A sum of squares for free fermions on an octahedron

The c are fermion operators, and n = c†c. There are N particles. Enclose the lowest eigenvalue E₀ of
  (a) H = (c†₁c₂ + c†₁c₃ − c†₁c₄ + c†₁c₅ − c†₂c₃ + c†₂c₄ + c†₂c₆ + c†₃c₅ + c†₃c₆ + c†₄c₅ + c†₄c₆ − c†₅c₆ + h.c.); N = 3
  (b) H = −(c†₁c₂ + c†₁c₃ + c†₁c₄ − 2c†₁c₅ + c†₂c₃ + c†₂c₄ + c†₂c₆ − 2c†₃c₅ + c†₃c₆ − 2c†₄c₅ + c†₄c₆ − 2c†₅c₆ + h.c.); N = 3

Bounds are rounded outwards (lower ones down, upper ones up). Unless stated otherwise, percentages come from the rounded numbers as printed.

(a) The aim is to write the energy as a constant plus squares A†A, whose means cannot be negative. H is unchanged by complex conjugation and the site permutations (1 3 5)(2 6 4) and (1 2)(3 4)(5 6). Average the ground state over the group that these generate, and write ≃ between operators that then have equal means. Then H ≃ 6c†₁c₂ + 12c†₁c₃ − 6c†₁c₄. Take
  A₁ = c₂ + c₄ + c₆
    A₁†A₁ = n₂ + n₄ + n₆ + (c†₂c₄ + c†₂c₆ + c†₄c₆ + h.c.) ≃ 3n₁ + 6c†₁c₃
  A₂ = c†₂ + 2c†₃ + c†₄ − 2c†₅ − 2c†₆
    A₂†A₂ = 14 − n₂ − 4n₃ − n₄ − 4n₅ − 4n₆ − (2c†₂c₃ + c†₂c₄ − 2c†₂c₅ − 2c†₂c₆ + 2c†₃c₄ − 4c†₃c₅ − 4c†₃c₆ − 2c†₄c₅ − 2c†₄c₆ + 4c†₅c₆ + h.c.) ≃ 14 − 14n₁ + 12c†₁c₂ + 14c†₁c₃ − 12c†₁c₄
  (Σn − 3) ≃ −3 + 6n₁, whose mean is 0
Let W = 10A₁†A₁ + 6A₂†A₂ + 9(Σn − 3), and compare it with the energy term by term:
operator | coefficient in W | in 12H
c†₁c₂ | 6·12 = 72 | 72
c†₁c₃ | 10·6 + 6·14 = 144 | 144
c†₁c₄ | 6·(−12) = −72 | −72
n₁ | 10·3 + 6·(−14) + 9·6 = 0 | 0
1 | 6·14 + 9·(−3) = 57 | 0
So 12H ≃ W − 57. As ⟨W⟩ ≥ 0, E₀ ≥ −19/4 = −4.75.

For an upper bound, fill the orthogonal orbitals (−2, 2, 1, −2, 1, 0), (−2, −1, 2, 2, 0, −1) and (−2, −3, −2, 0, 4, 3). Then γᵢⱼ = ⟨c†ᵢcⱼ⟩ is the sum of vᵢvⱼ/|v|² over the orbitals v, so γ₁₁ = 2/3, γ₂₂ = γ₄₄ = 4/7, γ₃₃ = γ₅₅ = 19/42, γ₆₆ = γ₅₆ = 2/7, γ₁₂ = γ₁₄ = 0, γ₁₃ = γ₁₅ = −1/3, γ₂₃ = 1/7, γ₂₄ = −3/7, γ₂₆ = γ₄₅ = γ₄₆ = −1/7, γ₃₅ = −5/42, γ₃₆ = −2/7. This gives 4·(−1/3) − 2·(1/7) + 2·(−3/7) + 6·(−1/7) + 2·(−5/42) + 2·(−2/7) − 2·(2/7) = −33/7 from the hopping. So ⟨H⟩ = −33/7 ≤ −4.7142.

Hence −4.75 ≤ E₀ ≤ −4.7142, a gap of 0.76% of the energy that the trial state gains by hopping (4.714). Numerically (uncertified) E₀ ≈ −4.7321, so the lower bound has 50% of the slack. Of the unrounded lower bound's slack in the ground state, in shares rounded to add up, the squares in turn hold 0%, 100%.

(b) H is unchanged by complex conjugation and the site permutations (1 3 6 4) and (1 6). Average the ground state over the group that these generate, and write ≃ between operators that then have equal means. Then H ≃ −8c†₁c₂ − 8c†₁c₃ + 16c†₁c₅. Take
  A₁ = 9c₁ − 4c₂ − c₃ + 8c₅ + 8c₆
    A₁†A₁ = 81n₁ + 16n₂ + n₃ + 64n₅ + 64n₆ − (36c†₁c₂ + 9c†₁c₃ − 72c†₁c₅ − 72c†₁c₆ − 4c†₂c₃ + 32c†₂c₅ + 32c†₂c₆ + 8c†₃c₅ + 8c†₃c₆ − 64c†₅c₆ + h.c.) ≃ 146n₁ + 16n₂ + 64n₅ − 128c†₁c₂ − 34c†₁c₃ + 256c†₁c₅ + 144c†₁c₆ − 64c†₂c₅
  A₂ = 5c†₁ + 4c†₂ + 6c†₃ + 7c†₄ − 8c†₅ + 6c†₆
    A₂†A₂ = 226 − 25n₁ − 16n₂ − 36n₃ − 49n₄ − 64n₅ − 36n₆ − (20c†₁c₂ + 30c†₁c₃ + 35c†₁c₄ − 40c†₁c₅ + 30c†₁c₆ + 24c†₂c₃ + 28c†₂c₄ − 32c†₂c₅ + 24c†₂c₆ + 42c†₃c₄ − 48c†₃c₅ + 36c†₃c₆ − 56c†₄c₅ + 42c†₄c₆ − 48c†₅c₆ + h.c.) ≃ 226 − 146n₁ − 16n₂ − 64n₅ − 192c†₁c₂ − 286c†₁c₃ + 384c†₁c₅ − 144c†₁c₆ + 64c†₂c₅
Let W = A₁†A₁ + A₂†A₂:
operator | in W | in 40H
c†₁c₂ | −128 − 192 = −320 | −320
c†₁c₃ | −34 − 286 = −320 | −320
c†₁c₅ | 256 + 384 = 640 | 640
n₁ | 146 − 146 = 0 | 0
c†₁c₆ | 144 − 144 = 0 | 0
n₂ | 16 − 16 = 0 | 0
c†₂c₅ | −64 + 64 = 0 | 0
n₅ | 64 − 64 = 0 | 0
1 | 226 | 0
So 40H ≃ W − 226. Thus E₀ ≥ −5.65.

For an upper bound, take the state (unnormalized; a ket lists its sites' occupations, and its own creation operators stand in the order of those sites):
  2|111000⟩ + 2|110100⟩ − 4|110010⟩ + 4|110001⟩ − |101010⟩ − |100110⟩ + 2|100011⟩ − 2|011001⟩ − 2|010101⟩ + 4|010011⟩ + |001011⟩ + |000111⟩ on sites 1, 2, 3, 4, 5 and 6, with ⟨c†₁c₂⟩ = ⟨c†₂c₃⟩ = ⟨c†₂c₄⟩ = ⟨c†₂c₆⟩ = 1/9, ⟨c†₁c₃⟩ = ⟨c†₁c₄⟩ = ⟨c†₃c₆⟩ = ⟨c†₄c₆⟩ = 5/36, ⟨c†₁c₅⟩ = ⟨c†₃c₅⟩ = ⟨c†₄c₅⟩ = ⟨c†₅c₆⟩ = −2/9
This gives −8·(1/9) − 8·(5/36) + 16·(−2/9) = −50/9 from the hopping. So ⟨H⟩ = −50/9 ≤ −5.5555.

Hence −5.65 ≤ E₀ ≤ −5.5555, a gap of 1.7% of the energy that the trial state gains by hopping (5.556). Numerically E₀ ≈ −5.5826, so the lower bound has 71% of the slack. The squares hold 40%, 60%, on average over the degenerate ground states.